He⁺ in a hard sphere with a magnetic field

In atomic units and without spin, H = ½(p + A)² − 2/r, with A = 5(−y, x, 0), in the continuum ball r < 1, with ψ = 0 at its wall. Enclose E, the lowest level with L_z = 0 and even parity in z. Levels are counted within that sector.

Bounds are rounded outwards (lower ones and floors down, upper ones up). Gaps come from the printed numbers.

Split off U = 12.5(x² + y²), which is at least 0 in the ball. The rest, including 5L_z, separates, and local energies bound its first levels:
level | orbital | at least
1 | 1s | −0.51
2 | 3d | 13.31
3 | 2s | 13.31

Try f = (1 − r)Y(0, 0), where Y(ℓ, m) are normalized spherical harmonics with Condon–Shortley signs.
  (x² + y²)Y(0, 0) = r²[(2/3)Y(0, 0) − (2√5/15)Y(2, 0)], and ⟨r²⟩ = 2/7.
With ⟨½p²⟩ = 5 and ⟨1/r⟩ = 5/2, E ≤ 5 − 5 + 50/21 ≤ 2.39, and the variance is 22.59. Temple's bound E ≥ ⟨H⟩ − variance/(ρ − ⟨H⟩) needs a floor ρ under level 2 but above ⟨H⟩, and 13.31 is one.

With ρ = 13.31 as the floor for level 2, the single function f gives E ≥ 2.381 − 22.59/10.93 ≥ 0.3. Four orthogonal functions, each normalized, do better:
function | row of H | row of H² | coefficient
(1 − r)Y(0, 0) | 2.381, 4.221, −1.286, 0 | 28.254, 101.210, −32.497, −16.413 | 50
(1 − r)(r − 1/2)Y(0, 0) | 4.221, 16.778, −1.361, −0.940 | 101.210, 446.747, −66.804, −88.434 | −8
r²(1 − r)Y(2, 0) | −1.286, −1.361, 18.030, 8.334 | −32.497, −66.804, 488.216, 932.408 | 5
r²(1 − r)(r − 7/10)Y(2, 0) | 0, −0.940, 8.334, 47.210 | −16.413, −88.434, 932.408, 4023.829 | −1
That mixture has ⟨H⟩ ≈ 3514.952/2590 ≈ 1.357, ⟨H²⟩ ≈ 14486.133/2590 ≈ 5.593 and variance 3.75, so 1.04 ≤ E ≤ 1.36.

Lehmann's lower bound is Temple's for the best mixture. Here it and Ritz's upper bound use polynomials in r, x, y and z that vanish at the wall, and Δ ≈ 13.5 is the distance to level 2.
degree | functions | Lehmann from 13.31 | Ritz | gap/Δ | seconds, given the matrices
1 | 1 | 0.3 | 2.4 | 0.16 | 0.005
2 | 2 | 1.00 | 1.24 | 0.018 | 0.004
3 | 4 | 1.106 | 1.145 | 0.0029 | 0.003
4 | 6 | 1.1300 | 1.1321 | 1.6e-4 | 0.005
5 | 9 | 1.13119 | 1.13176 | 4.2e-5 | 0.003
7 | 16 | 1.1316751 | 1.1316771 | 1.5e-7 | 0.003

The best function has ⟨x² + y²⟩ ≈ 0.118 (f has 0.190), and its largest weights are 0.99608 on Y(0, 0), 0.00391 on Y(2, 0) and 7.6e-6 on Y(4, 0) (uncertified).

Scaling the applied field:
factor | steps in s | level 2's floor before | after | lower | upper
0.1 | 0 | 13.31 | 13.31 | −0.4819 | −0.4817
0.3 | 0 | 13.31 | 13.31 | −0.3378 | −0.3377
0.7 | 0 | 13.31 | 13.31 | 0.3435 | 0.3436
1 | 0 | 13.31 | 13.31 | 1.1316 | 1.1317
1.3 | 1 | 13.31 | 15.44 | 2.0854 | 2.0856